Two-sided Dirac bounds for a quark with scalar confinement

In the continuum in three dimensions (ħ = c = 1, unit mass), the radial Dirac equations are G′ + κG/r = (1 + S + E − V)F and F′ − κF/r = (1 + S − E + V)G, with V = −0.8/√(r² + 1) and S = 2r^(3/2). Bound the lowest level above −1 for κ = −3, κ = 2 and κ = −4. Errors are relative to E.

Bounds are rounded outwards (lower ones down, upper ones up). Errors come from the printed numbers.

Eliminating F shows that Q = ∫[(G′ + κG/r)²/(1 + S + E − V) + (1 + S − E + V)G²] dr vanishes on an eigenfunction. Its denominator is positive for E > −1, as V ≤ S. Completing the square with any guess y(r) for −F/G gives Q ≥ ∫(1 + y²)(L − E)G² dr, where L = V + ((1 + S)(1 − y²) + y′ − 2κy/r)/(1 + y²). So E ≥ inf L. Since Q falls as E rises, any G with Q < 0 at a trial energy puts a level below it (Talman's minimax). Averages are taken in G². From a simple start, and with coefficients from convex optimization, each step adds the term that does best and can be rounded and proved in interval arithmetic, with near ties going to the shorter formula. A few of the others, picked by rank, are compared with it, using unrounded and uncertified optima. The tables give L at a few radii, the lower bound's error, and the time to round and prove it. Errors are measured from the middle of a validated node count's interval.

Take κ = −3.
1. With y = 0.4, L = V + (0.84(1 + S) + 2.4/r)/1.16 ≥ 3.66, tightest at r ≈ 0.93.
2. Adding r/√(4 + r²) removes 98% of the error. That gain would be 89% as large with r e^(−0.2r) and 31% with r/(0.01 + r²). With y = 0.05 + 0.8275r/√(4 + r²), y′ + 6y/r = 0.3/r + 1.655(14 + 3r²)/(4 + r²)^(3/2) and L ≥ 3.9259, tightest at r ≈ 0.82 and 1.7.
3. Adding r/(0.04 + r²) removes 89% of the error. That gain would be 99% as large with r e^(−5r) and 27% with e^(−0.5r). With y = 0.101 + 0.7689r/√(4 + r²) − 0.02692r/(0.04 + r²), y′ + 6y/r = 0.606/r + 1.5378(14 + 3r²)/(4 + r²)^(3/2) − 0.673(7 + 125r²)/(1 + 25r²)² and L ≥ 3.93075, tightest at r ≈ 0.76 and 1.3.
A node count gives 3.931359 < E < 3.931360.
step | L(0.5) | L(0.74) | L(1) | L(1.3) | L(2) | error | time
1 | 4.66 | 3.80 | 3.68 | 3.97 | 5.50 | 6.9% | 20 ms
2 | 3.9756 | 3.9271 | 3.9284 | 3.9292 | 3.9341 | 0.14% | 80 ms
3 | 3.93330 | 3.93077 | 3.93115 | 3.93078 | 3.9606 | 0.016% | 0.2 s
G = r³ e^(−3.4r) has ⟨V + S⟩ ≈ 1.6317 and ⟨3.4²/(5.13 + S − V)⟩ ≈ 1.4920, whose sum is below 3.13, so E ≤ 4.13 (5.1%). G = r³ e^(−1.59r²) has ⟨V + S⟩ ≈ 1.5268092 and ⟨(3.18r)²/(4.93204 + S − V)⟩ ≈ 1.4052265, whose sum is below 2.93204, so E ≤ 3.93204 (0.017%). The Schrödinger equation gives about 6.831, rest mass included, which these bounds exclude even without the node count.

Take κ = 2.
1. With y = −0.88/r + 0.6, y′ − 4y/r = 4.4/r² − 2.4/r and L ≥ 3.84, tightest at r ≈ 0.95.
2. Adding r e^(−0.5r) removes 91% of the error. That gain would be 99.8% as large with r/(4 + r²). With y = −0.7/r − 0.48 + 1.521r e^(−0.5r), y′ − 4y/r = 3.5/r² + 1.92/r − 0.7605(6 + r)e^(−0.5r) and L ≥ 4.109, tightest at r ≈ 0.61 and 1.1.
3. Adding r/√(25 + r²) removes 97% of the error. That gain would be 99% as large with e^(−0.5r). With y = −0.8426/r + 0.061 + 0.607r e^(−0.5r) + 0.816r/√(25 + r²), y′ − 4y/r = 4.213/r² − 0.244/r − 0.3035(6 + r)e^(−0.5r) − 0.816(75 + 4r²)/(25 + r²)^(3/2) and L ≥ 4.13363, tightest at r ≈ 0.71 and 1.3.
A node count gives 4.134263 < E < 4.134264.
step | L(0.3) | L(0.64) | L(0.95) | L(1.3) | L(2) | error | time
1 | 4.66 | 4.20 | 3.85 | 4.18 | 5.87 | 7.1% | 80 ms
2 | 4.294 | 4.111 | 4.119 | 4.125 | 4.900 | 0.61% | 0.1 s
3 | 4.13931 | 4.13375 | 4.13402 | 4.13364 | 4.1666 | 0.015% | 0.3 s
G = r³ e^(−3.4r) has ⟨V + S⟩ ≈ 1.6317 and ⟨(5/r − 3.4)²/(5.33 + S − V)⟩ ≈ 1.6893, whose sum is below 3.33, so E ≤ 4.33 (4.7%). G = r³ e^(−1.55r²) has ⟨V + S⟩ ≈ 1.570624 and ⟨(5/r − 3.1r)²/(5.1355 + S − V)⟩ ≈ 1.564850, whose sum is below 3.1355, so E ≤ 4.1355 (0.030%).

Take κ = −4.
1. With y = 0.44, L = V + (0.8064(1 + S) + 3.52/r)/1.1936 ≥ 4.37, tightest at r ≈ 1.1.
2. Adding r/√(4 + r²) removes 99% of the error. That gain would be 96% as large with r/(0.25 + r²). With y = 0.034 + 0.802r/√(4 + r²), y′ + 8y/r = 0.272/r + 3.208(9 + 2r²)/(4 + r²)^(3/2) and L ≥ 4.6023, tightest at r ≈ 0.84 and 1.4.
3. Adding 1/(2 + r) removes 64% of the error. That gain would be 58% as large with r e^(−2r). With y = 0.507 + 0.493r/√(4 + r²) − 1.005/(2 + r), y′ + 8y/r = 4.056/r + 1.972(9 + 2r²)/(4 + r²)^(3/2) − 1.005(16 + 7r)/(r(2 + r)²) and L ≥ 4.60343, tightest at r ≈ 1.4.
A node count gives 4.604076 < E < 4.604077.
step | L(0.6) | L(0.88) | L(1.1) | L(1.4) | L(2) | error | time
1 | 5.53 | 4.54 | 4.38 | 4.56 | 5.61 | 5.1% | 10 ms
2 | 4.6162 | 4.6024 | 4.6033 | 4.6025 | 4.6357 | 0.039% | 70 ms
3 | 4.60750 | 4.60355 | 4.60380 | 4.60347 | 4.6178 | 0.014% | 0.2 s
G = r⁴ e^(−3.9r) has ⟨V + S⟩ ≈ 2.0462 and ⟨3.9²/(5.79 + S − V)⟩ ≈ 1.7364, whose sum is below 3.79, so E ≤ 4.79 (4.0%). G = r⁴ e^(−1.64r²) has ⟨V + S⟩ ≈ 1.9509316 and ⟨(3.28r)²/(5.60482 + S − V)⟩ ≈ 1.6538833, whose sum is below 3.60482, so E ≤ 4.60482 (0.016%).

Without the node counts, the best bounds above put E(2) − E(−3) between 0.2015 and 0.2048, which fixes the sign of this spin–orbit splitting, and E(−4) − E(2) between 0.4679 and 0.4712.